Magnetization curves of an Ising model on the NbO net, with J₁, J₂ and J₃

The infinite NbO net consists of the integer points (x, y, z) with one or two odd coordinates, with metric R² = x² + y² + z². Each site has a spin σ = ±1, and H = Σ J σᵢσⱼ, counting each pair once, with couplings labelled by symmetry class.

class | R² | example | pairs per site
1 | 1 | (1,0,0) to (1,1,0) | 2
2 | 2 | (1,0,0) to (0,1,0) | 4
3 | 3 | (1,1,0) to (0,0,1) | 4

Bound the least energy per site E₀ at each magnetization M from 0 to 1, for (J₁, J₂, J₃) = (−4, 2, 1), (6, 1, 3), (12, 8, 5), (4, 3, 1) and (4, 1, −1).

With spatial averages M = ⟨σ⟩ and C = ⟨σᵢσⱼ⟩, the energy per site is E = 2J₁C₁ + 4J₂C₂ + 4J₃C₃. An inequality that holds in every state of a small cluster can be averaged over all the cluster's symmetry images. That makes it a linear constraint on these moments in any configuration, periodic or not. Below, a, b, c, … are the values on a cluster's sites, in order, and brackets give the classes of their pairs. Coexisting domains of two structures attain the chord between their points (M, E). Kanamori's method proves a chord to be E₀ by writing E minus the chord as a sum of nonnegative terms.

For (−4, 2, 1), E = −8C₁ + 8C₂ + 4C₃. A search of periodic cells suggests these structures, with moments (M, C₁, C₂, C₃):
I: σ = −1 only where x ≡ 0 mod 2 (6-site cell); (0, 1/3, −1/3, −1); E = −28/3
II: σ = −1 only at (0,0,1), (1,0,1), with periods (2,0,0), (0,2,0), (0,0,2) (6-site cell); (1/3, 1/3, −1/3, −1/3); E = −20/3
III: σ = +1 everywhere; (1, 1, 1, 1); E = 4

On the pair a (1,1,0), b (0,0,1) [in class 3], L₁ = ⟨(1−a)(1−b)⟩ = 1 − 2M + C₃ ≥ 0.
On the right triangle a (1,0,0), b (0,1,0), c (1,1,0) [ac, bc in class 1; ab in 2], ⟨(a+b−c)²⟩ = 3 − 4C₁ + 2C₂ ≥ 1, as the sum is odd, so L₂ = 1 − 2C₁ + C₂ ≥ 0.
On (1,0,0), (0,1,0), (0,0,1) [all pairs in class 2], (a+b+c)² ≥ 1 gives L₃ = 1 + 3C₂ ≥ 0.
Chord I–II is exact, as E − (8M − 28/3) = 4L₁ + 4L₂ + (4/3)L₃ ≥ 0.
On (1,0,0), (0,1,0) [in class 2], L₄ = ⟨(1−a)(1−b)⟩ = 1 − 2M + C₂ ≥ 0.
Chord II–III is exact, as E − (16M − 12) = 4L₁ + 4L₂ + 4L₄ ≥ 0.

So in a field, with energy E − hM, M = 0 for 0 < h < 8, M = 1/3 for 8 < h < 16 and M = 1 for h > 16. A linear program at fixed M also bounds E₀, starting from the range that the one-site moment leaves each term alone (Fréchet's inequalities). The table gives its bound at the M of I and II as larger clusters are admitted, and the worst gap there, relative to the 28/3 by which I beats a random arrangement with the same M, which has E = 0.

M | 0 | 1/3 | gap
each term alone (Fréchet) | −20 | −12 | 114%
plus L on ≤ 3 sites | −28/3 | −20/3 | 0

For (6, 1, 3), E = 12C₁ + 4C₂ + 12C₃. The candidates are:
IV: σ = −1 only where x + y + z ≡ 0 mod 2 (6-site cell); (0, −1, 1, −1); E = −20
V: σ = −1 only at (0,1,0), (0,0,1), with periods (2,0,0), (0,2,0), (0,0,2) (6-site cell); (1/3, −1/3, 1/3, −1/3); E = −20/3
VI: σ = −1 only at (1,0,−1), (0,0,1), (1,0,3), with periods (2,0,0), (0,2,0), (0,0,6) (18-site cell); (2/3, 1/3, 1/3, 1/3); E = 28/3
III: M = 1, E = 28

On (1,0,0), (1,1,0) [in class 1], L₅ = ⟨(1−a)(1−b)⟩ = 1 − 2M + C₁ ≥ 0.
On the rectangle a (0,1,0), b (1,1,0), c (0,0,1), d (1,0,1) [ab, cd in 1; ac, bd in 2; ad, bc in 3], ⟨(a+b+c+d−1)²⟩ = 5 − 8M + 4C₁ + 4C₂ + 4C₃ ≥ 1, so L₆ = 1 − 2M + C₁ + C₂ + C₃ ≥ 0.
Chord IV–V is exact, as E − (40M − 20) = 8L₁ + 8L₅ + 4L₆ ≥ 0.
On the octahedron a (1,0,0), b (0,1,0), c (1,1,0), d (0,0,1), e (1,0,1), f (0,1,1) [ac, ae, bc, bf, de, df in 1; ab, ad, bd, ce, cf, ef in 2; af, be, cd in 3], ⟨(a+b+c+d+e+f−3)²⟩ = 15 − 36M + 12C₁ + 12C₂ + 6C₃ ≥ 1, so L₇ = 7 − 18M + 6C₁ + 6C₂ + 3C₃ ≥ 0.
Chord V–VI is exact, as E − (48M − 68/3) = 10L₁ + 8L₅ + (2/3)L₇ ≥ 0.
Chord VI–III is exact, as E − (56M − 28) = 12L₁ + 4L₄ + 12L₅ ≥ 0.
So M = 0 for 0 < h < 40, M = 1/3 for 40 < h < 48, M = 2/3 for 48 < h < 56 and M = 1 for h > 56. At M = 0 the linear program's bound, with Fréchet's inequalities always kept, drops from −20 to −68/3 without L₆. No other single L matters there.

For (12, 8, 5), E = 24C₁ + 32C₂ + 20C₃. The candidates are:
I: M = 0, E = −68/3
II: M = 1/3, E = −28/3
VI: M = 2/3, E = 76/3
III: M = 1, E = 76

On the sites of L₇, ⟨(a+b+c+d+e+f−1)²⟩ = 7 − 12M + 12C₁ + 12C₂ + 6C₃ ≥ 1, so L₈ = 1 − 2M + 2C₁ + 2C₂ + C₃ ≥ 0.
Chord I–II is exact, as E − (40M − 68/3) = (16/3)L₁ + (8/3)L₂ + (44/3)L₈ ≥ 0.
Chord II–VI is exact, as E − (104M − 44) = 8L₁ + 8L₄ + 4L₇ ≥ 0.
Chord VI–III is exact, as E − (152M − 76) = 20L₁ + 32L₄ + 24L₅ ≥ 0.
So M = 0 for 0 < h < 40, M = 1/3 for 40 < h < 104, M = 2/3 for 104 < h < 152 and M = 1 for h > 152. At M = 0 the linear program's bound drops from −68/3 to −28 without L₈. No other single L matters there.

For (4, 3, 1), E = 8C₁ + 12C₂ + 4C₃. The candidates are:
VII: σ = −1 only at (0,1,0), (1,1,0), (0,0,1), with periods (2,0,0), (0,2,0), (0,0,2) (6-site cell); (0, −1/3, −1/3, 1/3); E = −16/3
VIII: σ = −1 only where x + y ≡ 0 mod 2 (3-site cell); (1/3, −1/3, −1/3, 1); E = −8/3
VI: M = 2/3, E = 8
III: M = 1, E = 24

Chord VII–VIII is exact, as E − (8M − 16/3) = (4/3)L₃ + 4L₈ ≥ 0.
Chord VIII–VI is exact, as E − (32M − 40/3) = 4L₄ + (4/3)L₇ ≥ 0.
Chord VI–III is exact, as E − (48M − 24) = 4L₁ + 12L₄ + 8L₅ ≥ 0.
So M = 0 for 0 < h < 8, M = 1/3 for 8 < h < 32, M = 2/3 for 32 < h < 48 and M = 1 for h > 48. At M = 0 the linear program's bound drops from −16/3 to −8 without L₃ and −32/3 without L₈. No other single L matters there.

For (4, 1, −1), E = 8C₁ + 4C₂ − 4C₃. The candidates are:
IX: σ = +1 only where y + z ≡ 0 mod 2 (3-site cell); (−1/3, −1/3, −1/3, 1); E = −8
VIII: M = 1/3, E = −8
III: M = 1, E = 8

On the sites of L₂, (a+b+c)² ≥ 1 gives L₉ = 1 + 2C₁ + C₂ ≥ 0.
Chord IX–VIII is exact, as E + 8 = 4L₉ + 4(1 − C₃) ≥ 0.
Chord VIII–III is exact, as E − (24M − 16) = 4L₄ + 8L₅ + 4(1 − C₃) ≥ 0.
So M = 1/3 for 0 < h < 24 and M = 1 for h > 24.

The searches whose results were kept took 0.01 s, with candidate clusters and inequalities already listed.